Choosing operators to bound an ionization energy: 6 electrons in 6 orbitals of the molecule [SiH3]C=C=CS with its H6–Si–C2–C3 dihedral at 90°

The molecule C₃H₆SSi (SMILES [SiH3]C=C=CS, with its heavy atoms numbered from the left), turned about its Si–C2 bond so that the dihedral H6–Si–C2–C3 is 90° (from 122°). Bond lengths in Å: Si–C2 1.89; C2–C3 1.30; Si–H8 1.46. We keep 6 electrons in 6 atom-centred combinations of RHF/6-31G orbitals, and freeze the other 48. They are 1 = sp(Si→C2), 2 = sp(C2→Si), 3 = sp(Si→H8), 4 = s(H8), 5 = p(C2), 6 = p(C3).

Let a_p and b_p remove an up and a down electron from orbital p, and E_pq = a_p†a_q + b_p†b_q. Then H = Σ h_pq E_pq + ½ Σ (pq|rs) (E_pq E_rs − δ_qr E_ps) is defined by these rounded integrals, with h_pq = h_qp and (pq|rs) = (qp|rs) = (rs|pq). Any others are set to zero. That can drop small repulsion integrals. With that and the rounding, this H is only a model of the active space. Energies are in millihartree.
h11 = −1796, h22 = −2344, h33 = −1707, h44 = −1702, h55 = −2032, h66 = −1518, h12 = −340, h13 = −155, h14 = −32, h15 = 8, h16 = −3, h23 = −5, h25 = 10, h26 = −1, h34 = −307, h35 = 33, h36 = −2, h45 = −4, h46 = −2, h56 = −152
(11|11) = 441, (11|22) = 374, (11|33) = 387, (11|44) = 283, (11|55) = 302, (11|66) = 205, (22|22) = 746, (22|33) = 278, (22|44) = 210, (22|55) = 578, (22|66) = 315, (33|33) = 466, (33|44) = 385, (33|55) = 236, (33|66) = 169, (44|44) = 803, (44|55) = 187, (44|66) = 135, (55|55) = 599, (55|66) = 338, (66|66) = 625
(12|12) = 14, (13|13) = 48, (14|14) = 4, (15|15) = 5, (23|23) = 3, (25|25) = 63, (26|26) = 2, (34|34) = 12, (56|56) = 6
(11|12) = 26, (11|13) = 25, (11|14) = 4, (11|23) = −2, (11|34) = −2, (11|35) = −2, (11|56) = −3, (22|12) = 16, (22|13) = 28, (22|14) = 5, (22|23) = −20, (22|34) = −7, (22|45) = −3, (22|56) = −20, (33|12) = 3, (33|13) = 23, (33|14) = −2, (33|15) = −3, (33|23) = 4, (33|25) = −2, (33|34) = 18, (33|35) = 3, (33|36) = 2, (33|56) = −2, (44|12) = −4, (44|13) = 21, (44|14) = −17, (44|15) = −4, (44|23) = 4, (44|25) = −4, (44|34) = 13, (44|35) = 3, (44|36) = 2, (44|45) = −3, (44|46) = −3, (55|12) = 6, (55|13) = 22, (55|14) = 4, (55|23) = −16, (55|34) = −6, (55|35) = 2, (55|45) = −4, (55|56) = −15, (66|12) = 7, (66|13) = 2, (66|14) = 4, (66|23) = −9, (66|24) = −2, (66|34) = −7, (66|46) = −2, (66|56) = −15
(12|13) = 7, (12|34) = −2, (12|35) = −2, (13|14) = −2, (13|15) = −3, (13|23) = −4, (13|25) = −6, (13|34) = 4, (15|25) = 6, (16|25) = 2, (25|26) = −6, (25|35) = −2

Let E₁ be the lowest energy of this finite-basis H for 6 electrons with total spin 0 (sector 1), and E₂ that for 5 electrons with total spin 1/2 (sector 2), in the same orbitals. To bound E₂ − E₁ we need both energies from both sides. ⟨H⟩ is linear in the moments γ_pq = ⟨E_pq⟩ and Γ(pq|rs) = ⟨E_pq E_rs⟩ − δ_qr γ_ps, the spin-free one- and two-electron reduced density matrices (RDMs). As H is real, we can take the state to be real, with γ_pq = γ_qp and Γ(pq|rs) = Γ(rs|pq) = Γ(qp|sr). Minimizing ⟨H⟩ over all values of the moments that meet a chosen set of necessary conditions is a semidefinite program, and gives a lower bound (the variational 2-RDM method, or bootstrap).

Our operators are the excitations E_pq, the triplet excitations M_pq = √6 b_p†a_q, the singlet pairs S_pq = b_q a_p + b_p a_q, the triplet pairs T_pq = √6 a_q a_p, the hole pairs S† and T†, and c_p = √2 a_p and c†. The square roots only clear fractions. Averaging a state over all directions of its spin leaves γ and Γ unchanged, so we always do so, for trial states too. Then γ and Γ determine the averages of our operators' products. Normal ordering gives
⟨E_pq†E_rs⟩ = δ_pr γ_qs + Γ(qp|rs)
⟨S_pq†S_rs⟩ = Γ(pr|qs) + Γ(ps|qr)
⟨T_pq†T_rs⟩ = Γ(pr|qs) − Γ(ps|qr)

The N-representability conditions that we impose are:
- Sum rules, two for the number of electrons and one for the total spin: in sector 1, Σ γ_pp = 6, Σ_r Γ(pq|rr) = 5γ_pq and Σ_r Γ(pr|rq) = −γ_pq, and in sector 2, Σ γ_pp = 5, Σ_r Γ(pq|rr) = 4γ_pq and Σ Γ(pq|qp) = −4.
- Box bounds: 0 ≤ γ_pp ≤ 2, 0 ≤ Γ(pp|qq) ≤ 4, and any other γ is within ±1 and Γ within ±2.
- ⟨A†A⟩ ≥ 0 for each single operator A above.
- The square O†O has ⟨O†O⟩ ≥ 0 for every real combination O of the operators in a chosen basis, so that their moment matrix ⟨A†B⟩ is positive semidefinite. It has a block for each type of operator, and the constant 1 counts as type E. Complete blocks give the P (S, T), Q (S†, T†) and G (E, M) conditions.

This H is small enough to diagonalize, so we do that first. To make a trial state for each sector, we take the main kets of its exact lowest state, and optimize and round their amplitudes. Each trial state, which we don't normalize, gives an upper bound. In its kets, pq creates the singlet pair a_p†b_q† + a_q†b_p†, pp creates a_p†b_p†, and a lone p creates a_p†.
ψ₁ = 50|22 34 56⟩ + 45|22 44 56⟩ + 44|12 34 56⟩ + 40|12 44 56⟩ + 37|22 33 56⟩ + 36|22 34 55⟩ + 35|22 34 66⟩ + 34|12 34 55⟩ + 33|22 44 55⟩ + 32|12 33 56⟩ + 32|12 44 55⟩ + 32|22 44 66⟩ + 27|12 34 66⟩ + 27|22 33 55⟩ + 27|22 33 66⟩ + 26|11 34 56⟩ + 25|12 33 55⟩ + 24|11 44 56⟩ + 24|12 44 66⟩ + 23|11 34 55⟩ + 22|11 44 55⟩ + 20|12 33 66⟩ + 18|11 33 56⟩ + 16|11 33 55⟩ + 14|11 34 66⟩ + 13|11 44 66⟩ + 10|11 33 66⟩ + 5|22 33 46⟩ + 4|22 33 45⟩ − 4|22 35 44⟩ − 4|22 36 44⟩ − 4|24 33 56⟩ − 3|11 24 56⟩ + 3|12 33 45⟩ + 3|12 33 46⟩ − 3|12 35 44⟩ − 3|12 36 44⟩ + 3|23 44 56⟩ − 3|24 33 55⟩ − 2|11 23 56⟩ − 2|11 24 66⟩ + 2|14 22 56⟩ + 2|14 22 66⟩ − 2|14 33 56⟩ + 2|16 25 33⟩ + 2|16 25 34⟩ + 2|16 25 44⟩ + 2|23 44 55⟩ + 2|23 44 66⟩ − 2|24 33 66⟩ − 2|34 55 66⟩ − |11 23 66⟩ + |11 33 45⟩ − |11 35 44⟩ + |12 36 55⟩ − |12 45 66⟩ + |12 46 55⟩ + |13 22 56⟩ + |13 44 56⟩ − |14 33 55⟩
Its energy is U₁ ≈ −8097.834, and its correlation energy, counted from the determinant of its most occupied natural orbitals, is 46. The orbitals hold 0.74, 1.26, 0.92, 1.09, 1.06 and 0.94 electrons, each rounded separately.

ψ₂ = 100|22 34 6⟩ + 95|22 34 5⟩ + 84|22 44 6⟩ + 81|22 44 5⟩ + 80|22 33 6⟩ + 75|22 33 5⟩ + 70|12 34 5⟩ + 63|12 34 6⟩ + 61|12 44 5⟩ + 54|12 33 5⟩ + 54|12 44 6⟩ + 49|12 33 6⟩ + 36|11 34 5⟩ + 31|11 44 5⟩ + 29|11 34 6⟩ + 27|11 33 5⟩ + 25|11 44 6⟩ + 22|11 33 6⟩ + 13|14 22 6⟩ − 9|11 24 6⟩ + 9|13 22 6⟩ + 9|14 22 5⟩ − 8|11 24 5⟩ − 8|34 55 6⟩ + 7|12 55 4⟩ − 6|11 23 6⟩ + 6|13 22 5⟩ + 6|22 33 4⟩ − 6|22 44 3⟩ + 6|22 55 4⟩ − 6|33 55 6⟩ − 6|44 55 6⟩ − 5|11 23 5⟩ + 5|11 55 4⟩ − 5|12 45 6⟩ + 5|12 55 3⟩ − 5|22 45 6⟩ − 5|24 33 5⟩ − 5|24 33 6⟩ − 4|22 35 6⟩ + 4|22 55 3⟩ + 4|25 34 1⟩ − 3|11 45 6⟩ + 3|11 55 3⟩ + 3|12 33 4⟩ − 3|12 35 6⟩ − 3|12 44 3⟩ + 3|12 56 4⟩ + 3|23 44 5⟩ + 3|23 44 6⟩ + 3|25 33 1⟩ + 3|25 44 1⟩ + 2|11 56 3⟩ + 2|11 56 4⟩ + 2|12 56 3⟩ + 2|22 56 3⟩ + 2|22 56 4⟩ + |12 66 4⟩
Its energy is U₂ ≈ −7676.720, and its correlation energy, counted from the determinant of its most occupied natural orbitals, is 22. The orbitals hold 0.57, 1.44, 0.96, 1.03, 0.52 and 0.49 electrons, each rounded separately. We also solve each sector with complete blocks beforehand, and use those bounds and the exact energies to decide when to stop.

Each sector's gap is its U minus its lower bound, a gain is a rise of that bound, and the window on E₂ − E₁ is the sum of the two gaps. We use one basis for both sectors. We start from 72 operators, and add 11 by a quick search in sector 1 that, after each solve, takes the candidate with the highest estimated gain per operator. That gives this basis:
Complete blocks: M, S†, T†
Block E: 1, E11, E21, E22, E55, E56, E65
Block S: S34, S44, S56, S66
The bounds are then −8128.1 and −7776.1.

At each step we look for single operators or groups of up to three that would rule out either sector's minimizer, and shortlist them by cheap estimates that use the trial states. We try each candidate by solving both sectors again, and keep the one that narrows the window most per operator. Those that we show or work through are picked afterwards: the winner, the best for each sector alone, and a sample that favours the better ones. We give each with the lowest eigenvalue that its block would have at each sector's minimizer. It can gain only where that is negative. Choices are made before rounding, and ties or very near ties are broken arbitrarily. Gains, losses and computed bounds follow from the rounded gaps, so a very small gain or loss shows as zero. Moments, matrix entries, weights and other diagnostics are each rounded from unrounded values, so they can disagree in the last digits, or show as zero when small. Numbers are computed in floating point unless they are called proved. Proved bounds are rounded outwards, and their differences come from the printed numbers. By the minimizer we mean the optimal moments, taken near their analytic centre if they aren't unique.

The dual solution is a certificate: it writes ⟨H⟩ as the bound plus nonnegative terms, such as weighted squares. A term's slack is its value in ψ, so the slacks add up to the gap and show where the bound, or ψ, falls short. In a tight certificate, an operator's square can therefore have a large weight only if the operator nearly annihilates ψ. A certificate's split into squares isn't unique, so squares that we quote in different places can come from different splits.

Step 1. The gaps are 30.3 and 99.4. We try 26 candidates, and show 5.
Sector 2. Slack in each block or other part of the certificate, leaving out any that rounds to zero: box bounds 8, single operators 15, E 17, M 29, S 7, S† 12, T† 11.
The minimizer in sector 2 has Γ(11|66) = 0.85 (0.26 in ψ₂), Γ(11|55) = 0.61 (0.31 in ψ₂), γ11 = 0.66, γ55 = 0.73, γ66 = 0.67, Γ(11|11) = 0.08, Γ(55|55) = 0.06, Γ(55|66) = 0.17 and Γ(66|66) = 0.02. For O = E11 − 0.8 E66 − 0.5 E55,
⟨O†O⟩ = [γ11 + Γ(11|11)] + 0.64[γ66 + Γ(66|66)] + 0.25[γ55 + Γ(55|55)] − 1.6Γ(11|66) − Γ(11|55) + 0.8Γ(55|66) = 0.74 + 0.44 + 0.20 − 1.36 − 0.61 + 0.14 = −0.45, against 0.41 in ψ₂.
add | eigenvalue in sector 1 | in sector 2 | gain in sector 1 | in sector 2
E12, E33, E44 | −0.12 | −0.53 | 15.3 | 66.5
E13 | −0.023 | −0.028 | 1.5 | 3.3
E31 | −0.0022 | −0.032 | 0.5 | 4.7
E44 | −0.051 | −0.10 | 1.1 | 2.5
E66 | −0.077 | −0.42 | 7.7 | 52.1
We keep E66, which counts the electrons in p(C3). The sum E55 + E66 counts the electrons in p(C2) and p(C3) together, and that number fluctuates much less than its parts: its variance is 0.012 in ψ₂, against 0.25 for E66 alone. The new certificate in sector 2 has E66 in the square of E55 + 0.98 E22 + 0.52 E66 − 2.07 + …, with weight 227.

Step 2. The gaps are 22.56 and 47.3. We try 26 candidates, and show 9.
Sector 1. Slack by part: E 3.4, M 10.5, S 0.7, S† 4.3, T† 3.7.
Sector 1. The off-diagonal moments that lower the minimizer's energy most, relative to ψ₁, are Γ(13|55) = −0.03 (0.05 in ψ₁; coefficient 44 in ⟨H⟩, counting every term with this moment), γ35 = −0.10 (−0.05 in ψ₁; coefficient 66 in ⟨H⟩) and Γ(23|55) = 0.07 (0.02 in ψ₁; coefficient −32 in ⟨H⟩).
Sector 2. Terms with most slack, taking at most one from each block: the square of E55 + 0.89 E22 + 0.49 E66 − 1.94 + … with weight 244 has 14; the square of S12† + 0.9 S22† + 0.55 S11† + 0.36 S34† + … with weight 32 has 5; the square of M63 + 0.92 M61 − 0.92 M64 − 0.66 M62 + … with weight 10 has 3.5.
Sector 2. Off the diagonal, the energy is lowered most by γ56 = 0.56 (0.50 in ψ₂; coefficient −304 in ⟨H⟩), γ13 = 0.123 (0.092 in ψ₂; coefficient −310 in ⟨H⟩), γ35 = −0.19 (−0.07 in ψ₂; coefficient 66 in ⟨H⟩) and Γ(25|25) = −0.15 (−0.04 in ψ₂; coefficient 63 in ⟨H⟩).
The minimizer in sector 2 has Γ(11|55) = 0.52 (0.31 in ψ₂). For A = E11, B = E55, C = E12 and D = E56,
⟨A†A⟩ = γ11 + Γ(11|11) = 0.670
⟨A†B⟩ = Γ(11|55) = 0.516, ⟨B†B⟩ = γ55 + Γ(55|55) = 0.71
⟨A†C⟩ = γ12 + Γ(11|12) = 1.088, ⟨B†C⟩ = Γ(12|55) = 0.51, ⟨C†C⟩ = γ22 + Γ(12|21) = 1.83
⟨A†D⟩ = Γ(11|56) = 0.37, ⟨B†D⟩ = γ56 + Γ(55|56) = 0.68, ⟨C†D⟩ = Γ(12|65) = 0.44, ⟨D†D⟩ = γ66 + Γ(56|65) = 0.73
So O = A − 0.7B − 0.5C + 0.4D has ⟨O†O⟩ = −0.12, against 0.045 in ψ₂.
add | eigenvalue 1 | eigenvalue 2 | gain 1 | gain 2
E12 | −0.022 | −0.10 | 4.54 | 12.3
E12, E33 | −0.13 | −0.16 | 7.57 | 14.4
E23 | −0.031 | −0.072 | 1.36 | 2.7
E44 | −0.10 | −0.079 | 2.54 | 0.9
S22 | −0.0051 | −0.0037 | 0.39 | 0.2
S33 | −0.0058 | −0.14 | 0.37 | 2.8
S36 | −0.0053 | −0.0090 | 0.37 | 0.4
S46 | −0.0067 | −0.020 | 0.44 | 0.6
S55 | −0.00038 | −0.10 | 0.00 | 1.9
We keep E12, which moves an electron from sp(C2→Si) to sp(Si→C2). The operator E12 − 1.6 E11 takes an electron from the antibonding combination of sp(C2→Si) and sp(Si→C2), φ2 − 1.6φ1 (where φ_p is orbital p), which holds only 0.019 electrons. So its square averages to only 0.082 in ψ₂, against 1.9 for E12 alone. The new certificate in sector 2 has E12 in the square of E55 + 0.84 E22 + 0.38 E12 − 0.2 E11 − 1.85 + …, with weight 141, and its cross terms with E12 supply −218 of the coefficient −680 of γ12 in ⟨H⟩.

Step 3. The gaps are 18.02 and 35.0. We try 24 candidates, and show 6.
Sector 1. Terms with most slack: the square of T15† + 0.56 T25† − 0.52 T26† + 0.52 T35† + … with weight 17 has 1.9; the square of M22 + 0.99 M51 + 0.95 M12 − 0.86 M52 + … with weight 6.4 has 1.8.
The minimizer in sector 2 has Γ(33|33) = 0.17 (0.36 in ψ₂), Γ(33|34) = 0.40, Γ(33|44) = 0.53 and Γ(34|43) = 0.53. For O = S33 − 0.6 S34,
⟨O†O⟩ = 2Γ(33|33) + 0.36[Γ(33|44) + Γ(34|43)] − 2.4Γ(33|34) = 0.34 + 0.38 − 0.96 = −0.24, against 0.043 in ψ₂.
add | eigenvalue 1 | eigenvalue 2 | gain 1 | gain 2
E14 | −0.039 | −0.040 | 1.41 | 1.8
E33 | −0.12 | −0.091 | 3.03 | 2.1
E34 | −0.065 | −0.044 | 2.17 | 1.7
S33 | −0.0084 | −0.21 | 0.62 | 5.2
S45 | −0.0071 | −0.016 | 0.56 | 0.6
S55 | −0.012 | −0.11 | 0.23 | 3.6
We keep S33, which takes a singlet pair from sp(Si→H8). The operator S33 − S34 takes an electron from the antibonding combination of sp(Si→H8) and s(H8), φ3 − φ4, which holds only 0.02 electrons. So its square averages to only 0.058 in ψ₂, against 0.73 for S33 alone. The new certificate in sector 2 has S33 in the square of S33 − 0.56 S34 − 0.23 S44 − 0.06 S56 + …, with weight 47.

Step 4. The gaps are 17.40 and 29.78. We try 27 candidates, and show 6.
The minimizer in sector 2 has Γ(44|44) = 0.354 (0.43 in ψ₂), Γ(33|33) = 0.308 (0.36 in ψ₂), Γ(33|36) = −0.032, Γ(33|66) = 0.63, Γ(34|34) = 0.3302, Γ(34|64) = 0.014 and Γ(36|63) = −0.31. For O = S33 − 0.9 S44 + 0.3 S36,
⟨O†O⟩ = 2Γ(33|33) + 1.62Γ(44|44) + 0.09[Γ(33|66) + Γ(36|63)] − 3.6Γ(34|34) + 1.2Γ(33|36) − 1.08Γ(34|64) = 0.616 + 0.573 + 0.029 − 1.189 − 0.038 − 0.015 = −0.024, against 0.014 in ψ₂.
add | eigenvalue 1 | eigenvalue 2 | gain 1 | gain 2
E13, E31, E41 | −0.072 | −0.094 | 2.24 | 3.37
E33 | −0.12 | −0.10 | 3.06 | 3.03
E36 | −0.0036 | −0.0011 | 0.75 | 0.04
E44 | −0.12 | −0.11 | 3.06 | 3.03
S36 | −0.0035 | −0.018 | 0.10 | 0.75
S55 | −0.0044 | −0.068 | 0.11 | 2.22
We keep E33, which counts the electrons in sp(Si→H8).

Step 5. The gaps are 14.34 and 26.75. We try 29 candidates, and show 8.
Sector 2. Slack by part: box bounds 0.1, single operators 1.6, E 5.4, M 13.1, S 0.7, S† 4.5, T† 1.4.
Sector 2. Off the diagonal, the energy is lowered most by γ13 = 0.15 (0.09 in ψ₂; coefficient −310 in ⟨H⟩), γ56 = 0.532 (0.497 in ψ₂; coefficient −304 in ⟨H⟩), Γ(25|52) = −0.54 (−0.38 in ψ₂; coefficient 63 in ⟨H⟩) and γ35 = −0.19 (−0.07 in ψ₂; coefficient 66 in ⟨H⟩).
The minimizer in sector 2 has Γ(55|56) = 0.064 (0.00 in ψ₂; coefficient −30 in ⟨H⟩), Γ(25|25) = −0.12 (−0.04 in ψ₂; coefficient 63 in ⟨H⟩), Γ(22|22) = 0.86, Γ(25|26) = 0.05, Γ(55|55) = 0, Γ(55|66) = 0.11 and Γ(56|65) = 0.11. For O = S55 − 0.5 S56 + 0.2 S22,
⟨O†O⟩ = 2Γ(55|55) + 0.25[Γ(55|66) + Γ(56|65)] + 0.08Γ(22|22) − 2Γ(55|56) + 0.8Γ(25|25) − 0.4Γ(25|26) = 0.000 + 0.055 + 0.069 − 0.128 − 0.096 − 0.020 = −0.120, against 0.049 in ψ₂.
add | eigenvalue 1 | eigenvalue 2 | gain 1 | gain 2
E13 | −0.069 | −0.044 | 2.68 | 1.24
E13, E31, E41 | −0.13 | −0.11 | 3.51 | 3.04
E14 | −0.046 | −0.029 | 1.87 | 1.70
E24 | −0.068 | −0.046 | 2.32 | 1.64
E32 | −0.0070 | −0.0043 | 0.22 | 0.31
E34 | −0.0063 | −0.020 | 0.10 | 0.51
S14 | −0.0012 | −0.013 | 0.09 | 0.62
S22, S55 | −0.012 | −0.10 | 0.53 | 4.92
We keep E24, which moves an electron from s(H8) to sp(C2→Si).

Step 6. The gaps are 12.02 and 25.11. We try 28 candidates, and show 10.
Sector 1. Slack by part: E 1.7, M 5.5, S 0.2, S† 2.6, T† 2.0.
Sector 1. Terms with most slack: the square of M44 − 0.8 M43 + 0.63 M14 + 0.57 M22 + … with weight 20 has 1.3; the square of S22† + 0.91 S12† + 0.6 S34† + 0.49 S33† + … with weight 46 has 1.1.
Sector 1. Off the diagonal, the energy is lowered most by γ13 = 0.060 (0.052 in ψ₁; coefficient −310 in ⟨H⟩), γ35 = −0.09 (−0.05 in ψ₁; coefficient 66 in ⟨H⟩), Γ(13|31) = −0.38 (−0.33 in ψ₁; coefficient 48 in ⟨H⟩) and Γ(25|52) = −0.711 (−0.681 in ψ₁; coefficient 63 in ⟨H⟩).
The minimizer in sector 2 has Γ(55|56) = 0.058 (0.00 in ψ₂; coefficient −30 in ⟨H⟩), Γ(25|25) = −0.12 (−0.04 in ψ₂; coefficient 63 in ⟨H⟩), Γ(22|22) = 0.87, Γ(25|26) = 0.06, Γ(55|55) = 0, Γ(55|66) = 0.10 and Γ(56|65) = 0.10. For O = S55 − 0.5 S56 + 0.2 S22,
⟨O†O⟩ = 2Γ(55|55) + 0.25[Γ(55|66) + Γ(56|65)] + 0.08Γ(22|22) − 2Γ(55|56) + 0.8Γ(25|25) − 0.4Γ(25|26) = 0.000 + 0.050 + 0.070 − 0.116 − 0.096 − 0.024 = −0.116, against 0.049 in ψ₂.
add | eigenvalue 1 | eigenvalue 2 | gain 1 | gain 2
E36 | −0.0044 | −0.00085 | 0.72 | 0.03
E46 | −0.0024 | −0.00089 | 0.61 | 0.07
E53 | −0.0084 | −0.024 | 0.21 | 1.36
S12, S22, S55 | −0.038 | −0.13 | 0.91 | 5.38
S22, S55 | −0.012 | −0.10 | 0.42 | 3.66
S23 | −0.0010 | −0.012 | 0.05 | 0.66
S36 | −0.0047 | −0.023 | 0.15 | 0.83
S45 | −0.0056 | −0.018 | 0.22 | 0.73
T12, T24 | 0.0031 | −0.042 | 0.00 | 2.47
T14, T34, T45 | −0.015 | −0.033 | 0.63 | 1.50
We keep S12, S22 and S55. The operator S22 − 1.6 S12 takes an electron from the antibonding combination of sp(C2→Si) and sp(Si→C2), φ2 − 1.6φ1, which holds only 0.019 electrons. So its square averages to only 0.042 in ψ₂, against 2.0 for S22 alone. The new certificate in sector 2 has S22 in the square of S12 − 0.94 S55 − 0.83 S22 + 0.69 S56 + …, with weight 22.

Step 7. The gaps are 11.11 and 19.73. We try 28 candidates, and show 8.
The minimizer in sector 2 has Γ(12|12) = 0.282 (0.32 in ψ₂; coefficient 14 in ⟨H⟩), Γ(22|22) = 0.909 (0.99 in ψ₂), Γ(11|11) = 0.097 (0.116 in ψ₂), Γ(11|12) = 0.2101, Γ(11|22) = 0.465, Γ(12|21) = 0.465 and Γ(12|22) = 0.6494. For O = S12 − 0.7 S11 − 0.5 S22,
⟨O†O⟩ = [Γ(11|22) + Γ(12|21)] + 0.98Γ(11|11) + 0.5Γ(22|22) − 2.8Γ(11|12) − 2Γ(12|22) + 1.4Γ(12|12) = 0.9300 + 0.0951 + 0.4545 − 0.5883 − 1.2988 + 0.3948 = −0.0127, against 0.0081 in ψ₂.
add | eigenvalue 1 | eigenvalue 2 | gain 1 | gain 2
E13 | −0.025 | −0.037 | 0.56 | 0.69
E31 | −0.0093 | −0.023 | 0.37 | 0.91
E36 | −0.0043 | −0.0018 | 0.60 | 0.05
E46 | −0.0016 | −0.0014 | 0.48 | 0.04
E53 | −0.014 | −0.018 | 0.26 | 0.62
S11 | −0.019 | −0.034 | 0.40 | 1.27
S11, S13, S45 | −0.031 | −0.046 | 1.07 | 2.74
T12, T24 | 0.0027 | −0.031 | 0.00 | 1.70
We keep S11, which takes a singlet pair from sp(Si→C2). The operator S11 − 0.6 S12 takes an electron from the antibonding combination of sp(Si→C2) and sp(C2→Si), φ1 − 0.6φ2, which holds only 0.019 electrons. So its square averages to only 0.017 in ψ₂, against 0.23 for S11 alone. The new certificate in sector 2 has S11 in the square of S12 − 0.57 S11 − 0.56 S22 − 0.17 S33 + …, with weight 59, and its cross terms with S11 supply 23 of the coefficient 48 of Γ(13|13) in ⟨H⟩.

Step 8. The gaps are 10.71 and 18.46. We try 25 candidates, and show 6.
Sector 2. Slack by part: single operators 1.0, E 3.4, M 9.0, S 1.6, S† 2.5, T† 1.0.
Sector 2. Terms with most slack: the square of M22 − 0.96 M21 + 0.73 M11 − 0.3 M55 + … with weight 29 has 2.3; the square of E22 + 0.62 E55 − 0.45 E21 − 1.65 + … with weight 191 has 1.9.
Sector 2. Off the diagonal, the energy is lowered most by γ13 = 0.122 (0.092 in ψ₂; coefficient −310 in ⟨H⟩), γ35 = −0.17 (−0.07 in ψ₂; coefficient 66 in ⟨H⟩) and Γ(25|52) = −0.48 (−0.38 in ψ₂; coefficient 63 in ⟨H⟩).
The minimizer in sector 2 has Γ(44|44) = 0.386 (0.43 in ψ₂), Γ(34|35) = −0.080 (−0.03 in ψ₂; coefficient 0 in ⟨H⟩), Γ(33|33) = 0.337 (0.363 in ψ₂), Γ(34|34) = 0.3602, Γ(44|45) = −0.039, Γ(44|55) = 0.60 and Γ(45|54) = −0.29. For O = S33 − 0.9 S44 + 0.3 S45,
⟨O†O⟩ = 2Γ(33|33) + 1.62Γ(44|44) + 0.09[Γ(44|55) + Γ(45|54)] − 3.6Γ(34|34) + 1.2Γ(34|35) − 1.08Γ(44|45) = 0.674 + 0.625 + 0.028 − 1.297 − 0.096 + 0.042 = −0.024, against 0.016 in ψ₂.
add | eigenvalue 1 | eigenvalue 2 | gain 1 | gain 2
E13 | −0.024 | −0.035 | 0.49 | 0.64
E31, E41 | −0.025 | −0.047 | 0.70 | 1.38
E53 | −0.013 | −0.015 | 0.21 | 0.27
S14 | −0.0085 | −0.020 | 0.26 | 0.51
S35 | −0.011 | −0.069 | 0.47 | 1.19
S45 | −0.0081 | −0.027 | 0.40 | 0.93
We keep S35, which takes a singlet pair from sp(Si→H8) and p(C2).

Step 9. The gaps are 10.24 and 17.27. We try 28 candidates, and show 6.
The minimizer in sector 2 has γ44 = 1.010 (1.031 in ψ₂), Γ(24|42) = −0.746 (−0.734 in ψ₂; coefficient 0 in ⟨H⟩), γ33 = 0.931 (0.957 in ψ₂), Γ(13|31) = −0.268 and Γ(13|42) = −0.427. For O = E24 + 0.6 E13,
⟨O†O⟩ = [γ44 + Γ(24|42)] + 0.36[γ33 + Γ(13|31)] + 1.2Γ(13|42) = 0.2640 + 0.2387 − 0.5124 = −0.0097, against 0.023 in ψ₂.
add | eigenvalue 1 | eigenvalue 2 | gain 1 | gain 2
E13 | −0.025 | −0.039 | 0.51 | 0.74
E31, E42 | −0.031 | −0.039 | 0.65 | 1.15
E63 | −0.012 | −0.0024 | 0.15 | 0.07
S23 | −0.0066 | −0.020 | 0.27 | 0.79
S24 | −0.0071 | −0.023 | 0.27 | 0.94
T12, T14 | 0.0017 | −0.024 | 0.00 | 1.07
We keep E13, which moves an electron from sp(Si→H8) to sp(Si→C2). To see why E24 and E13 go together, note that E24|12 44 5⟩ = −E13|22 34 5⟩. These kets have amplitudes 61 and 95 in ψ₂, so they cancel in E24 + 0.64 E13. Its square averages to 0.023 in ψ₂, against 0.30 for E24 alone. The new certificate in sector 2 has E13 in the square of E66 − 0.95 E24 − 0.7 E13 + 0.23 E12 − 1.25 + …, with weight 17, and its cross terms with E13 supply −5.5 of the coefficient −10 of γ23 in ⟨H⟩.

Step 10. The gaps are 9.73 and 16.53. We try 28 candidates, and show 7.
The minimizer in sector 2 has Γ(34|36) = −0.033 (−0.004 in ψ₂; coefficient 0 in ⟨H⟩) and Γ(44|44) = 0.39 (0.43 in ψ₂). For A = S33, B = S44, C = S46 and D = S35,
⟨A†A⟩ = 2Γ(33|33) = 0.678
⟨A†B⟩ = 2Γ(34|34) = 0.7254, ⟨B†B⟩ = 2Γ(44|44) = 0.783
⟨A†C⟩ = 2Γ(34|36) = −0.0660, ⟨B†C⟩ = 2Γ(44|46) = −0.012, ⟨C†C⟩ = Γ(44|66) + Γ(46|64) = 0.209
⟨A†D⟩ = 2Γ(33|35) = −0.110, ⟨B†D⟩ = 2Γ(34|54) = −0.077, ⟨C†D⟩ = Γ(34|56) + Γ(36|54) = 0.218, ⟨D†D⟩ = Γ(33|55) + Γ(35|53) = 0.27
So O = A − 0.9B + 0.6C − 0.3D has ⟨O†O⟩ = −0.014, against 0.018 in ψ₂.
add | eigenvalue 1 | eigenvalue 2 | gain 1 | gain 2
E31 | −0.016 | −0.019 | 0.46 | 0.86
E31, E41, E43 | −0.026 | −0.031 | 0.85 | 1.82
E36 | −0.0065 | −0.0013 | 0.48 | 0.06
E41 | −0.0069 | −0.0041 | 0.22 | 0.21
S13 | −0.0069 | −0.023 | 0.21 | 0.53
S15, S25 | −0.0065 | −0.061 | 0.04 | 1.78
S46 | −0.0029 | −0.017 | 0.04 | 0.21
We keep E31, which moves an electron from sp(Si→C2) to sp(Si→H8). The new certificate in sector 2 has E31 in the square of E22 + 0.59 E11 + 0.08 E31 − 1.82 + …, with weight 160, and its cross terms with E31 supply 26 of the coefficient 56 of Γ(13|22) in ⟨H⟩.

Step 11. The gaps are 9.27 and 15.67. We try 27 candidates, and show 7.
The minimizer in sector 2 has Γ(33|33) = 0.341 (0.363 in ψ₂) and Γ(33|44) = 0.568 (0.592 in ψ₂). For A = S33, B = S34 and C = S24,
⟨A†A⟩ = 2Γ(33|33) = 0.683
⟨A†B⟩ = 2Γ(33|34) = 0.8792, ⟨B†B⟩ = Γ(33|44) + Γ(34|43) = 1.136
⟨A†C⟩ = 2Γ(23|43) = 0.031, ⟨B†C⟩ = Γ(23|44) + Γ(24|43) = −0.071, ⟨C†C⟩ = Γ(22|44) + Γ(24|42) = 0.69
So O = A − 0.8B − 0.1C has ⟨O†O⟩ = −0.0073, against 0.0045 in ψ₂.
add | eigenvalue 1 | eigenvalue 2 | gain 1 | gain 2
E32 | −0.017 | −0.015 | 0.14 | 0.19
E36 | −0.0076 | −0.0013 | 0.60 | 0.07
E42 | −0.016 | −0.0081 | 0.31 | 0.26
E63 | −0.013 | −0.0035 | 0.21 | 0.10
S13 | −0.0055 | −0.023 | 0.16 | 0.48
S15, S25 | −0.0024 | −0.066 | 0.01 | 1.60
S24 | −0.0048 | −0.019 | 0.15 | 0.65
We keep S15 and S25. The operator S25 − 1.6 S15 takes an electron from the antibonding combination of sp(C2→Si) and sp(Si→C2), φ2 − 1.6φ1, which holds only 0.019 electrons. So its square averages to only 0.022 in ψ₂, against 0.34 for S25 alone. The new certificate in sector 2 has S25 in the square of S15 − 0.89 S25 − 0.09 S12 + 0.08 S56 + …, with weight 35.

Step 12. The gaps are 9.26 and 14.07. We try 29 candidates, and show 7.
The minimizer in sector 2 has Γ(33|33) = 0.342 (0.363 in ψ₂) and Γ(33|44) = 0.567 (0.592 in ψ₂). For A = S33, B = S34 and C = S24,
⟨A†A⟩ = 2Γ(33|33) = 0.683
⟨A†B⟩ = 2Γ(33|34) = 0.8785, ⟨B†B⟩ = Γ(33|44) + Γ(34|43) = 1.134
⟨A†C⟩ = 2Γ(23|43) = 0.034, ⟨B†C⟩ = Γ(23|44) + Γ(24|43) = −0.079, ⟨C†C⟩ = Γ(22|44) + Γ(24|42) = 0.70
So O = A − 0.8B − 0.1C has ⟨O†O⟩ = −0.0093, against 0.0045 in ψ₂.
add | eigenvalue 1 | eigenvalue 2 | gain 1 | gain 2
E16, E25 | −0.011 | −0.017 | 0.43 | 0.20
E34 | −0.00083 | −0.018 | 0.03 | 0.25
E36 | −0.0075 | −0.00035 | 0.60 | 0.04
E42 | −0.015 | −0.0049 | 0.32 | 0.15
S23 | −0.0069 | −0.021 | 0.20 | 0.94
S24 | −0.0053 | −0.021 | 0.15 | 0.92
S36 | −0.0026 | −0.019 | 0.04 | 0.19
We keep S23, which takes a singlet pair from sp(C2→Si) and sp(Si→H8). The new certificate in sector 2 has S23 in the square of S33 + 0.57 S11 − 0.46 S12 − 0.15 S23 + …, with weight 55.

Step 13. The gaps are 9.06 and 13.13. We try 30 candidates, and show 8.
Sector 2. Terms with most slack: the square of E22 + 0.54 E11 + 0.53 E55 − 1.5 + … with weight 68 has 1.8; the square of M11 − 0.91 M51 + 0.51 M52 − 0.45 M44 + … with weight 22 has 1.1.
Sector 2. Off the diagonal, the energy is lowered most by γ13 = 0.116 (0.092 in ψ₂; coefficient −310 in ⟨H⟩), γ35 = −0.16 (−0.07 in ψ₂; coefficient 66 in ⟨H⟩), γ56 = 0.515 (0.497 in ψ₂; coefficient −304 in ⟨H⟩) and Γ(25|52) = −0.43 (−0.38 in ψ₂; coefficient 63 in ⟨H⟩).
The minimizer in sector 2 has Γ(12|21) = 0.460 (0.435 in ψ₂; coefficient 14 in ⟨H⟩) and Γ(56|65) = 0.05 (0.00 in ψ₂; coefficient 6 in ⟨H⟩). For A = T12, B = T56 and C = T24,
⟨A†A⟩ = Γ(11|22) − Γ(12|21) = 0.007
⟨A†B⟩ = Γ(15|26) − Γ(16|25) = 0.025, ⟨B†B⟩ = Γ(55|66) − Γ(56|65) = 0
⟨A†C⟩ = Γ(12|24) − Γ(14|22) = −0.24, ⟨B†C⟩ = Γ(25|46) − Γ(26|45) = 0.04, ⟨C†C⟩ = Γ(22|44) − Γ(24|42) = 2.16
So O = A − 0.7B + 0.1C has ⟨O†O⟩ = −0.060, against 0.0043 in ψ₂.
add | eigenvalue 1 | eigenvalue 2 | gain 1 | gain 2
E23 | −0.0072 | −0.0075 | 0.10 | 0.56
E35 | −0.0035 | −0.0011 | 0.40 | 0.05
E36 | −0.0085 | −0.00060 | 0.51 | 0.03
E43 | −0.015 | −0.0086 | 0.15 | 0.21
E54 | −0.013 | −0.017 | 0.17 | 0.41
S36 | −0.0046 | −0.017 | 0.05 | 0.23
S45 | −0.0059 | −0.030 | 0.09 | 0.23
T12, T24, T56 | 0.0004 | −0.040 | 0.00 | 0.82
We keep E23, which moves an electron from sp(Si→H8) to sp(C2→Si). The new certificate in sector 2 has E23 in the square of E22 + 0.66 E55 − 0.19 E23 − 2.07 + …, with weight 115, and its cross terms with E23 supply −29 of the coefficient −32 of Γ(23|55) in ⟨H⟩.

Step 14. The gaps are 8.96 and 12.57. We try 28 candidates, and show 7.
Sector 1. Slack by part: E 1.7, M 3.0, S 0.6, S† 1.6, T† 2.1.
The minimizer in sector 2 has Γ(12|21) = 0.459 (0.435 in ψ₂; coefficient 14 in ⟨H⟩), Γ(11|22) = 0.465, Γ(12|24) = −0.13, Γ(14|22) = 0.11, Γ(22|44) = 1.42 and Γ(24|42) = −0.74. For O = T12 + 0.1 T24,
⟨O†O⟩ = [Γ(11|22) − Γ(12|21)] + 0.01[Γ(22|44) − Γ(24|42)] + 0.2[Γ(12|24) − Γ(14|22)] = 0.006 + 0.022 − 0.048 = −0.020, against 0.0039 in ψ₂.
add | eigenvalue 1 | eigenvalue 2 | gain 1 | gain 2
E32 | −0.010 | −0.010 | 0.14 | 0.10
E36 | −0.0090 | −0.00071 | 0.55 | 0.02
E42 | −0.011 | −0.0056 | 0.31 | 0.12
E45 | −0.0073 | −0.0064 | 0.49 | 0.14
E53 | −0.011 | −0.011 | 0.13 | 0.46
E54 | −0.012 | −0.013 | 0.17 | 0.48
T12, T24 | 0.0026 | −0.020 | 0.00 | 0.81
We keep E54, which moves an electron from s(H8) to p(C2).

With 17 operators added, the gaps are 8.79 and 12.09. We stop here to keep the program small. Complete blocks would leave 4.96 and 5.23.

The sum-of-squares certificate for the conditions that we chose, rounded to rational numbers and verified in exact arithmetic, proves E₁ ≥ −8106.63. These are some of its main squares:
weight | operator | slack
161 | E22 + 0.76 E55 − 0.46 E21 − 1.86 + … | 0.4
95 | S44 − 0.85 S34 − 0.11 S35 − 0.09 S22 + … | 0.2
80 | M33 + 0.63 M44 + 0.6 M55 + 0.52 M66 + … | 0.4
34 | M44 − 0.84 M43 − 0.47 M21 + 0.45 M34 + … | 0.6

The sum-of-squares certificate for the conditions that we chose, rounded to rational numbers and verified in exact arithmetic, proves E₂ ≥ −7688.81. These are some of its main squares:
weight | operator | slack
263 | E22 + 0.64 E55 − 0.45 E21 − 1.79 + … | 1.2
126 | S44 − 0.75 S34 − 0.12 S33 − 0.09 S35 + … | 0.2
62 | S34† + 0.97 S44† + 0.28 S33† − 0.1 S13† + … | 0.3
60 | M11 + 0.52 M22 − 0.35 M12 + 0.18 M31 + … | 0.8

With the trial states, we have proved −8106.63 ≤ E₁ ≤ −8097.83 and −7688.81 ≤ E₂ ≤ −7676.72, and so 409.02 ≤ E₂ − E₁ ≤ 429.91. In particular, sector 1 is the lower. This holds for this rounded H, and is not a bound for the real molecule. Our earlier diagonalization gave E₂ − E₁ ≈ 421.93.